Energy bounds for the spin-½ Heisenberg–XX chain with bonds from the substitution A → ABB, B → AA

An infinite chain has spins Sₙ of length ½ (ħ = 1). A bond of type A adds Sₙ·Sₙ₊₁ to H, and one of type B adds 0.5 (SˣₙSˣₙ₊₁ + SʸₙSʸₙ₊₁). The letters are those of the infinite word that A → ABB, B → AA generates. Bound the ground-state energy per site, e.

Bounds are rounded outwards (lower ones down, upper ones up). Gaps come from the printed bounds.

The word begins ABBAAAAABBABBABBABBABBAA. The letter counts transform by [[1, 2], [2, 0]], with leading eigenvalue (1 + √17)/2, so A and B have frequencies (−3 + √17)/2 and (5 − √17)/2. Counting longer words in the substituted ones gives theirs likewise. Share each term equally among the windows of three spins that hold it. H is the sum of the windows' operators, so e is at least the mean of their lowest levels.

bonds | frequency | operator | lowest level
AA | (−11 + 3√17)/4 | 0.5 S₁·S₂ + 0.5 S₂·S₃ | −0.5
AB | (5 − √17)/4 | 0.5 S₁·S₂ + 0.25 (Sˣ₂Sˣ₃ + Sʸ₂Sʸ₃) | −0.3906
BA | (5 − √17)/4 | 0.25 (Sˣ₁Sˣ₂ + Sʸ₁Sʸ₂) + 0.5 S₂·S₃ | −0.3906
BB | (5 − √17)/4 | 0.25 (Sˣ₁Sˣ₂ + Sʸ₁Sʸ₂) + 0.25 (Sˣ₂Sˣ₃ + Sʸ₂Sʸ₃) | −√2/8 ≈ −0.1768

So e ≥ −0.3812.

On four spins equal shares give −0.3947. Shares may depend on the word, if they still add up along the chain. These optimized and rounded ones do better:

bonds | frequency | operator | lowest level
AAA | (−33 + 9√17)/16 | 0.25 S₁·S₂ + 0.5 S₂·S₃ + 0.25 S₃·S₄ | −0.5
AAB | (−11 + 3√17)/16 | 0.25 S₁·S₂ + 0.75 S₂·S₃ + 0.5 (Sˣ₃Sˣ₄ + Sʸ₃Sʸ₄) | −0.67885
ABB | (5 − √17)/4 | 0 | 0
BAA | (−11 + 3√17)/16 | 0.5 (Sˣ₁Sˣ₂ + Sʸ₁Sʸ₂) + 0.75 S₂·S₃ + 0.25 S₃·S₄ | −0.67885
BAB | (31 − 7√17)/16 | 0.5 (Sˣ₁Sˣ₂ + Sʸ₁Sʸ₂) + S₂·S₃ + 0.5 (Sˣ₃Sˣ₄ + Sʸ₃Sʸ₄) | −0.87349
BBA | (5 − √17)/4 | 0 | 0

So e ≥ −0.3614.

On five spins equal shares give −0.3661. These optimized and rounded ones do better:

bonds | frequency | operator | lowest level
AAAA | (−11 + 3√17)/8 | 0.2 S₁·S₂ + 0.3 S₂·S₃ + 0.3 S₃·S₄ + 0.2 S₄·S₅ | −0.4692
AAAB | (−11 + 3√17)/16 | 0.2 S₁·S₂ + 0.5 S₂·S₃ + 0.75 S₃·S₄ + 0.45 (Sˣ₄Sˣ₅ + Sʸ₄Sʸ₅) | −0.8321
AABB | (−11 + 3√17)/16 | 0.05 S₂·S₃ + 0.05 (Sˣ₃Sˣ₄ + Sʸ₃Sʸ₄) | −0.0437
ABBA | (5 − √17)/4 | 0 | 0
BAAA | (−11 + 3√17)/16 | 0.45 (Sˣ₁Sˣ₂ + Sʸ₁Sʸ₂) + 0.75 S₂·S₃ + 0.5 S₃·S₄ + 0.2 S₄·S₅ | −0.8321
BABB | (31 − 7√17)/16 | 0.25 (Sˣ₁Sˣ₂ + Sʸ₁Sʸ₂) + 0.5 S₂·S₃ + 0.25 (Sˣ₃Sˣ₄ + Sʸ₃Sʸ₄) | −0.4367
BBAA | (−11 + 3√17)/16 | 0.05 (Sˣ₂Sˣ₃ + Sʸ₂Sʸ₃) + 0.05 S₃·S₄ | −0.0437
BBAB | (31 − 7√17)/16 | 0.25 (Sˣ₂Sˣ₃ + Sʸ₂Sʸ₃) + 0.5 S₃·S₄ + 0.25 (Sˣ₄Sˣ₅ + Sʸ₄Sʸ₅) | −0.4367

So e ≥ −0.3470.

From above, cut the chain into blocks in symmetrized ground states, so that cut bonds average to zero. For example, open blocks have ground energies −0.750 for A, −0.250 for B, −1.616 for AAA, −1.185 for AAB, −1.025 for ABB and −0.873 for BAB. Optimized cuts give e ≤ −0.292 for blocks of up to 2 spins, −0.313 for 4, −0.323 for 6, −0.329 for 8, −0.330 for 10, −0.330 for 12 and −0.332 for 14. With up to six, the main blocks are AAAAA (51% of the spins), BAB (27%) and ABBA (17%). After 7 substitutions A and B become blocks of 803 and 622 spins that tile the chain with the frequencies of A and B. On them, matrix-product states of bond dimension 16 have energies of at most −267.19 and −211.61, so the mean energy over the mean length gives e ≤ −0.3355.

In the optimized lower bounds below, each window may pass to the next any operator on their common spins, which can beat the shares printed above. A gap is the distance to −0.3355, as a fraction of |e| ≈ 0.3355.

spins | words | equal shares | gap | optimized | gap | time
3 | 4 | −0.3812 | 14% | −0.3812 | 14% | 0.2 s
4 | 6 | −0.3947 | 18% | −0.361 | 7.6% | 0.5 s
5 | 8 | −0.3661 | 9.1% | −0.346 | 3.1% | 0.9 s
6 | 10 | −0.370 | 10% | −0.3449 | 2.8% | 2 s

Hence −0.3449 ≤ e ≤ −0.3355. The lower bound comes from the optimized windows of six spins in this table, by a separate certificate that is not printed.